Weighted clusters for a compass-type model on the J₁–J₂ diamond lattice, K = (−1, −0.2)

Spins 1/2 with Pauli matrices σ = (X, Y, Z) sit on the infinite J₁–J₂ diamond lattice. Its 3D cell has two sites (A1, A2), and A2(1,0,0) is A2 shifted by (1,0,0) cells. Each cell's 16 bonds form two symmetry classes:
class 1, K₁ = −1: x-bonds A1–A2, A1–A2(1,0,0), A1–A2(0,1,0), A1–A2(0,0,−1) (first neighbours, making a connected net)
class 2, K₂ = −0.2: y-bonds A1–A1(1,0,0), A1–A1(0,1,0), A1–A1(0,0,1), A1–A1(1,−1,0), A1–A1(1,0,1), A1–A1(0,1,1), A2–A2(1,0,0), A2–A2(0,1,0), A2–A2(0,0,1), A2–A2(1,−1,0), A2–A2(1,0,1), A2–A2(0,1,1) (second neighbours, making separate nets)
H = Σ K σᵞᵢσᵞⱼ counts each bond once. Here γ is the bond's own axis. Bound the ground-state energy per site, e.

Bounds are rounded outwards (lower ones down, upper ones up), and a tiny safety margin can shift even round values. Gaps and percentages come from the printed numbers.

Let k₁, k₂ be the means of ⟨σᵞσᵞ⟩ over each class. Then e = −2k₁ − 1.2 k₂. A site's half of its bonds splits by axis into anticommuting sums, with norms (2, 1.2) at A1. Their squares add, so e ≥ −√(2² + 1.2²) ≥ −2.3324.

Any state bounds e from above. These repeat a unit along the given cell vectors, perhaps with commuting or disjoint gates on top, so that interval arithmetic can evaluate them on the infinite lattice.
optimized unit | repeated by | e ≤
two unentangled spins | (1,0,0) (0,1,0) (0,0,1) | −2 + 10⁻⁶
two spins with 16 commuting gates exp(−iθSᶻSᶻ), one a bond, in local axes | (1,0,0) (0,1,0) (0,0,1) | −2.0166
one 16-site cluster | (2,0,0) (1,0,2) (1,−2,0) | −2.0058
one 16-site cluster joined by four 4-site gates | (2,0,0) (1,0,2) (1,−2,0) | −2.0078

For Anderson's cluster bound, spread one cell's total couplings, −4 for k₁ and −2.4 for k₂, over the matching terms in a cluster, to make an operator W. Averaged over its symmetry copies, ⟨W⟩ = 2e in the ground state, so e ≥ λ/2 for its lowest eigenvalue λ. The weights can be tuned, and other terms added with weights that cancel over equivalent places, since neither changes that average. These are six of 50 clusters tried with tuned weights, each the best trade-off of bound and simplicity in its size range, except II, picked as a weaker contrast:
I, a class-2 triangle with two of its 31 neighbours: A1, A1(1,0,0), A1(0,0,−1), A2(1,0,0), A2(0,0,−1)
II, A1 with four of its 16 neighbours: A1, A2, A2(1,0,0), A2(0,1,0), A2(0,0,−1)
III, a class-2 tetrahedron with three of its 34 neighbours: A1, A1(1,0,0), A1(0,1,0), A1(0,0,−1), A2(1,1,0), A2(1,0,−1), A2(0,1,−1)
IV, a triangle with six of its 30 neighbours: A1, A2, A1(0,0,1), A1(−1,0,0), A1(0,−1,0), A2(0,0,1), A2(0,0,−1), A2(1,−1,0), A2(−1,1,0)
V, A1 with ten of its 16 neighbours: A1, A2, A2(1,0,0), A2(0,1,0), A2(0,0,−1), A1(1,−1,0), A1(−1,1,0), A1(1,0,1), A1(−1,0,−1), A1(0,1,1), A1(0,−1,−1)
VI, a triangle with ten of its 30 neighbours and one further site: A1, A2, A1(0,0,1), A1(1,0,1), A1(0,1,1), A2(1,1,1), A1(−1,0,0), A1(0,−1,0), A2(0,0,1), A2(0,0,−1), A2(1,0,0), A2(0,1,0), A2(1,0,1), A2(0,1,1)

The table has certified lower bounds on e, with the number of free weights in brackets. The gap is from a row's best bound to the best trial state's energy, relative to that energy's magnitude, 2.0166.
cluster | sites | bonds by class | equal weights | tuned weights | added pair terms | added four-site terms | gap | seconds
I | 5 | 4+4 | −2.1640 | −2.1500 (3) | −2.1130 (9) | −2.1129 (24) | 4.8% | 0.1
II | 5 | 4+6 | −2.1813 | none free | none free | none free | 8.2% | <0.1
III | 7 | 6+9 | −2.1090 | −2.0935 (2) | −2.0826 (9) | −2.0826 (57) | 3.3% | 0.5
IV | 9 | 8+10 | −2.0823 | −2.0685 (3) | −2.0605 (9) | −2.0601 (30) | 2.2% | 0.8
V | 11 | 10+18 | −2.0731 | −2.0558 (6) | −2.0414 (21) | not run | 1.2% | 1
VI | 14 | 16+29 | −2.0566 | −2.0443 (15) | −2.0393 (78) | not run | 1.1% | 61
On VI, tuned weights close 31% of the gap from −2.0566 and added pair terms 13%.

Number the sites of V from 1 to 11. Each row's terms share its weight evenly.
for | terms | equal weight | mean in a ground state of that W | tuned weight
k₁ | 1–2 | −0.4 | 0.958 | −0.7
k₁ | 1–3, 1–4, 1–5 | −1.2 | 0.963 | −2.4
k₁ | 3–6, 3–8, 4–7, 4–10, 5–9, 5–11 | −2.4 | 0.946 | −0.9
k₂ | 1–6, 1–7, 1–8, 1–9, 1–10, 1–11 | −0.8 | 0.119 | −1.4
k₂ | 2–3, 2–4, 2–5 | −0.4 | 0.115 | −0.4
k₂ | 3–4, 3–5, 4–5 | −0.4 | 0.080 | −0.6
k₂ | 6–8, 7–10, 9–11 | −0.4 | 0.207 | 0
k₂ | 6–11, 7–9, 8–10 | −0.4 | 0.205 | 0
Equal weights let k₂ be 0.080 on 3–4 but 0.207 on the equivalent 6–8. Tuning gives these two terms the weights −0.20 and 0, and both means become 0.113 in a mixture of the tuned W's lowest states. With these rounded weights, interval Cholesky factorization proves W ≥ −4.1122, so e ≥ −2.0561. The table's −2.0558 comes from a separate certificate, with the weights tuned to seven decimals.

That optimum still tells apart operators that the lattice makes equivalent. Added terms equalize the set below, the best of up to four tried, using four of the 15 further free weights.
added terms | mean beforehand | weight
X₁X₆, X₁X₈, X₁X₁₀, X₁X₇, X₁X₉, X₁X₁₁ | 0.958 | −2.4
X₂X₃, X₂X₄, X₂X₅ | 0.978 | 0.9
X₃X₄, X₃X₅, X₄X₅ | 0.978 | 0.9
X₆X₈, X₇X₁₀, X₉X₁₁ | 0.960 | 0.4
X₇X₉, X₈X₁₀, X₆X₁₁ | 0.960 | 0.2
The eight earlier weights are now −1, −2.9, −0.1, −2, −0.1, −0.2, −0.1, 0. With this rounding, W ≥ −4.0848, so e ≥ −2.0424, a gain of 0.0137. The table's −2.0414 comes from a separate certificate, with all 21 free weights tuned to seven decimals.

The best lower bound is the table's entry for VI with added pair terms, whose certificate isn't printed. So −2.0393 ≤ e ≤ −2.0166, which is 0.0166 to 0.0393 below the unentangled state's −2.
uncertified mean | optimum of cluster VI | best trial state | difference × coefficient in e
k₁ | 0.9729 | 0.9908 | −0.0358
k₂ | 0.0779 | 0.0292 | 0.0584
The last column adds up to 0.0226, which differs from cluster VI's gap of 0.0227 owing to rounding.

Retuning cluster V, without added terms, at other values of K₂ gives these bounds, beside its uncertified means:
K₂ | e ≥ | k₁ | k₂
−0.8 | −4.8636 | 0.07 | 0.98
−0.6 | −3.6904 | 0.10 | 0.97
−0.4 | −2.5690 | 0.26 | 0.86
0 | −2.0001 | 1.00 | 0.00
0.2 | −2.0393 | 0.98 | −0.06
0.6 | −2.3205 | 0.87 | −0.16
Used as a trial state at another K₂, the original ground state has energy e + (6k₂)(K₂ + 0.2), which can't be below that row's bound. Since e ≤ −2.0166, K₂ = 0 gives k₂ ≥ (−2.0001 + 2.0166)/1.2 ≥ 0.013 and K₂ = −0.4 gives k₂ ≤ (−2.5690 + 2.0166)/(−1.2) ≤ 0.461.